The transverse-field Ising model on an icosahedron, at Γ = 1

With Pauli matrices on 12 sites, H = C − Γ Σ Xᵢ and C = Σ J ZᵢZⱼ over 30 bonds:
J = 1 on the path 1–2–…–12, 1–3, 1–6, 1–10, 1–12, 2–4, 2–9, 2–10, 3–5, 3–6, 4–8, 4–9, 5–7, 5–8, 6–12, 7–11, 7–12, 8–11, 9–11, 10–12
Bound the lowest energy E₀.

Bounds are rounded outwards (lower ones down, upper ones up), and the values g(b) are rounded down before they are summed. Errors come from the printed bounds.

C is least, −10, in 72 configurations, such as {3,4,6,7,8,10} down, which frustrates 1–2, 1–12, 2–9, 3–4, 3–6, 4–8, 6–7, 7–8, 9–11, 11–12. So −10 − 12×1 = −22 ≤ E₀ ≤ −12, the energy with every X = 1. Give each site half of its bonds' energy, of size at most ½Σ|J|. Xᵢ anticommutes with that, so E₀ ≥ −12×√(1² + 2.5²) ≥ −32.311. That ignores frustration. Sharing out only 0.15C, and bounding the rest by C's minimum, E₀ ≥ −0.85×10 − 12×√(1² + 0.375²) ≥ −21.317.

No off-diagonal element is positive, so E₀ ≥ min Hψ/ψ over configurations, for any ψ > 0 (Barta). Take ψ = r^(C/2) with r = 0.758. If flipping site i raises C by 2bᵢ, then Hψ/ψ = Σ g(bᵢ) with g(b) = −b/2 − 0.758ᵇ, which is at least −2.751 at b = 5, −1.936 at 3, −1.258 at 1, −0.82 at −1, −0.797 at −3, −1.497 at −5. The worst configuration at each value of C:
C | configurations | down spins of the worst | Hψ/ψ
−10 | 72 | {3,4,6,7,8,10} | 2g(5) + 10g(1) ≥ −18.082
−8 | 240 | {1,3,4,7,9} | g(5) + 3g(3) + 5g(1) + 3g(−1) ≥ −17.309
−6 | 400 | {1,3,7,9} | 2g(5) + 2g(3) + 2g(1) + 6g(−1) ≥ −16.81
−4 | 600 | {1,2,4,5,7} | 3g(3) + 5g(1) + 3g(−1) + g(−3) ≥ −15.355
−2 | 690 | {1,3,4,7} | g(5) + 2g(3) + 4g(1) + 2g(−1) + 3g(−3) ≥ −15.686
0 | 544 | {1,4,7} | 3g(5) + 6g(−1) + 3g(−3) ≥ −15.564
2 | 480 | {1,2,4,5} | 3g(3) + 2g(1) + 4g(−1) + 2g(−3) + g(−5) ≥ −14.695
4 | 360 | {1,2,5} | g(5) + 2g(3) + g(1) + 3g(−1) + 4g(−3) + g(−5) ≥ −15.026
6 | 200 | {1,2,3,5} | g(3) + 4g(1) + 2g(−1) + 4g(−3) + g(−5) ≥ −13.293
8 | 240 | {1,2,4} | 2g(3) + 2g(1) + 2g(−1) + 4g(−3) + 2g(−5) ≥ −14.21
10 | 144 | {1,4} | 2g(5) + 2g(−1) + 6g(−3) + 2g(−5) ≥ −14.918
12 | 40 | {1,2,3} | 3g(1) + 3g(−1) + 3g(−3) + 3g(−5) ≥ −13.116
14 | 60 | {1,2} | 2g(3) + 2g(−1) + 4g(−3) + 4g(−5) ≥ −14.688
20 | 24 | {1} | g(5) + 5g(−3) + 6g(−5) ≥ −15.718
30 | 2 | {} | 12g(−5) ≥ −17.964
So Barta's bound is E₀ ≥ −18.082.

The eigenvector certifies −16.34055 ≤ E₀ ≤ −16.34054. It has mean X ≈ 0.78, and weight ≈ 0.26 on the 72 minima of C. Optimized Barta and Rayleigh bounds, with sizes counted after symmetry, and errors from that upper end relative to the 4.34054 that it gains below −12:
  log ψ ∝ C (1 parameter): −18.076 (40%) and −16.153 (4.3%)
  + ZᵢZⱼ at distance 2 (2 parameters): −17.220 (20%) and −16.299 (0.96%)
  + all ZᵢZⱼ (3 parameters): −17.040 (16%) and −16.323 (0.40%)
  + any function of each bᵢ (6 parameters): −16.488 (3.4%) and −16.3362 (0.10%)
Minimizing ⟨H⟩ subject only to ⟨O†O⟩ ≥ 0 needs no enumeration. It gives −17.333 (23%; 10 moments) with O spanned by 1 and single Paulis, −17.333 (23%; 20 moments) with bond ZZ too and −16.478 (3.2%; 114 moments, 1 s) with all bond strings.

The two simple lower bounds at other fields, each retuned, with wC shared out among the sites and the rest bounded by C's minimum:
Γ | w | anticommutation ≥ | r | Barta ≥ | E₀ ≤
0.25 | 0.05 | −12.86 | 0.592 | −11.52 | −10.65
3 | 0.4 | −43.95 | 0.877 | −39.43 | −37.94
10 | 1 | −123.70 | 0.9547 | −121.34 | −120.68